The saturation field of the ionic Hubbard model on a chain with pentagons, hexagons and five sites per cell

Spin-½ electrons move on an infinite one-dimensional lattice with sites A, B, C, D and E in each cell. Each cell's bonds, with the far end's cell offset in brackets, are of four types:
  α: A–E, A–E(1)
  β: B–C, B–D
  γ: C–E, D–E(1)
  δ: B–B(1)
Coordination numbers are 2 for A, C and D, and 4 for B and E.

  H = −Σ_bonds t T_ij + Σ_sites [U d_i + ε n_i],

with T_ij = Σ_σ (c†_iσ c_jσ + h.c.), n_i = n_i↑ + n_i↓ and d_i = n_i↑ n_i↓. Here t = 1 and U = 16; ε = −1 on A; ε = 1 on B, C, D and E. There is n = 1 electron per site. A field adds −ω times the total Sᶻ. What is the least ω = ω_c at which the state with all spins up is a ground state?

Bounds are rounded outwards (lower ones down, upper ones up), and Lanczos's values of Δ up. Percentages come from the printed bounds.

A lower bound on ω_c. The polarized state cannot hop, and is an eigenstate of H with energy 0.6 per site. If one flipped spin changes H by Δ, a dilute gas of them wins for ω < −Δ. Apply 4 S⁻_B − S⁻_C − S⁻_D, summed over the cells R with phase exp(ikR) at k = π. Lanczos's recursion from this state has the diagonal elements 0, 16, 39888/2495, ≈15.601, ≈10.227 and squared couplings 116/9, 2495/261, ≈8.9153, ≈15.874. Numbers marked ≈ are rounded from exact fractions, which the later steps use. Two vectors give Δ = 8 − √(64 + 116/9) ≤ −0.7686, and further ones −0.7943, −0.7952 and −0.7953.
A larger basis has every configuration, up to translation, that H reaches in a few steps from a flip within one site. With 129 of them, the lowest Δ is about −0.709 at k = 0, −0.704 at π/6, −0.688 at π/3, −0.670 at π/2, −0.698 at 2π/3, −0.768 at 5π/6 and −0.796 at π. At k = π the proved bounds are:
steps | configurations | ω_c is at least
1 | 19 | 0.7692
2 | 49 | 0.7951
3 | 87 | 0.7958
Going on to 515 configurations adds nothing at this precision.
The flip can also fall apart. A hole at k = π changes H by at most −3.7320, and a distant down electron at k = 0 by at most 13.4746, which together prove nothing.

An upper bound. Spread the terms of one cell of H − ωSᶻ − μ Σ n_i over equivalent places in a cluster operator h, or in several (I, II, …). The whole is then a positive sum of symmetric copies of these, so if all spins up is lowest in each, it is an exact ground state. The table has the least ω for which this was proved, with each type of term's total shared equally and with the shares optimized. In equal sharing, each of several clusters counts once for every symmetric copy that it has per cell. The equivalent sites are C ~ D. Sites are named by position, so B1 is site B of cell 1.
row | sites | bonds | equal weights | optimized | excess over 0.7958 | seconds
(a) | B0 C0; C0 E0; A0 E0; B0 B1 | 1β; 1γ; 1α; 1δ | 3.314 | 1.960 | 146% | 0.2
(b) | A0 C0 E0; B0 D0 B1 | 1α 1γ; 1β 1δ | 2.211 | 1.533 | 93% | 0.2
(c) | B0 C0 E0; A0 E0 E1; B0 D0 B1 | 1β 1γ; 2α; 1β 1δ | 2.311 | 1.375 | 73% | 0.4
(d) | A0 B0 C0 E0; B0 D0 B1 E1 | 1α 1β 1γ; 1β 1γ 1δ | 2.318 | 1.344 | 69% | 0.7
(e) | A0 B0 D0 B1 E1 | 1α 1β 1γ 1δ | 1.550 | 1.334 | 68% | 0.3
(f) | A0 B0 D0 B1 C1 E1 | 1α 2β 2γ 1δ | 1.314 | 1.314 | 65% | 0.6
(g) | A0 B0 D0 A1 B1 C1 E1 | 2α 2β 2γ 1δ | 1.314 | 1.314 | 65% | 2

Row (a), with sites numbered from 1 as listed, has bonds β 12 in I, γ 12 in II, α 12 in III and δ 12 in IV. At ω = 1.96 and μ = 7.807, take
  h on I = −2 T_12 + 0.653 d_1 + 20.898 d_2 + 0.06 n_1 − 10.062 n_2 − 0.98 Sᶻ_1 − 1.96 Sᶻ_2.
  h on II = −2 T_12 + 11.102 d_1 + 10.449 d_2 − 3.552 n_1 − 3.225 n_2 − 1.96 Sᶻ_1 − 0.98 Sᶻ_2.
  h on III = −2 T_12 + 16 d_1 + 5.551 d_2 − 8.807 n_1 − 3.582 n_2 − 1.96 Sᶻ_1 − 0.98 Sᶻ_2.
  h on IV = −T_12 + 15.347(d_1 + d_2)/2 − 6.867(n_1 + n_2)/2 − 0.98(Sᶻ_1 + Sᶻ_2)/2.
All spins up has −11.472, −8.247, −13.859 and −7.357. With Sᶻ lower by ½, 1, 3/2, … the lowest levels exceed that by about 0.07, 0.00005, 1.99, 2.94 on I; 2.08, 0.00005, 3.59, 2.94 on II; 1.83, 0.00005, 3.69, 2.94 on III; 2.68, 0.00001, 3.17, 0.98 on IV. So ω_c ≤ 1.96.

Row (b) has bonds α 13, γ 23 in I and β 12, δ 13 in II. At ω = 1.54 and μ = 9.01, take
  h on I = −2 T_13 − 2 T_23 + 16 d_1 + 11.264 d_2 + 16 d_3 − 10.01 n_1 − 5.771 n_2 − 8.01 n_3 − 1.54 Sᶻ_1 − 1.571 Sᶻ_2 − 1.54 Sᶻ_3.
  h on II = −2 T_12 − T_13 + 16.24 d_1 − 0.24 d_3 + 20.736 d_2 − 8.13 n_1 + 0.12 n_3 − 10.249 n_2 − 1.055 Sᶻ_1 − 0.485 Sᶻ_3 − 1.509 Sᶻ_2.
All spins up has −26.1165 and −19.7835. The levels exceed that by about 4.58, 0.007, 5.12, 1.57, 7.67, 4.65 on I; 0.002, 0.004, 0.40, 0.80, 2.56, 3.05 on II. So ω_c ≤ 1.54. The table's 1.533 has a separate certificate, not shown, with less rounded coefficients.

Row (e) has bonds α 15, β 23, γ 35, δ 24. At ω = 1.34 and μ = 9, take
  h = −2 T_15 − 2 T_23 − 2 T_35 − T_24 + 16 d_1 + 16.236 d_2 − 0.236 d_4 + 32 d_3 + 16 d_5 − 10 n_1 − 8.118 n_2 + 0.118 n_4 − 16 n_3 − 8 n_5 − 1.34 Sᶻ_1 − 0.86 Sᶻ_2 − 0.48 Sᶻ_4 − 2.68 Sᶻ_3 − 1.34 Sᶻ_5.
All spins up has −45.35. The levels exceed that by about 0.002, 0.003, 0.16, 0.18, 0.66, 1.13, 2.77, 3.25, 6.22, 6.70. So ω_c ≤ 1.34. The table's 1.334 has a separate certificate.

Result: 0.7958 ≤ ω_c ≤ 1.314. So no larger complex can lie more than 0.5182 per flip below the best of the trial states. The upper bound comes from row (f), by a separate certificate that is not shown.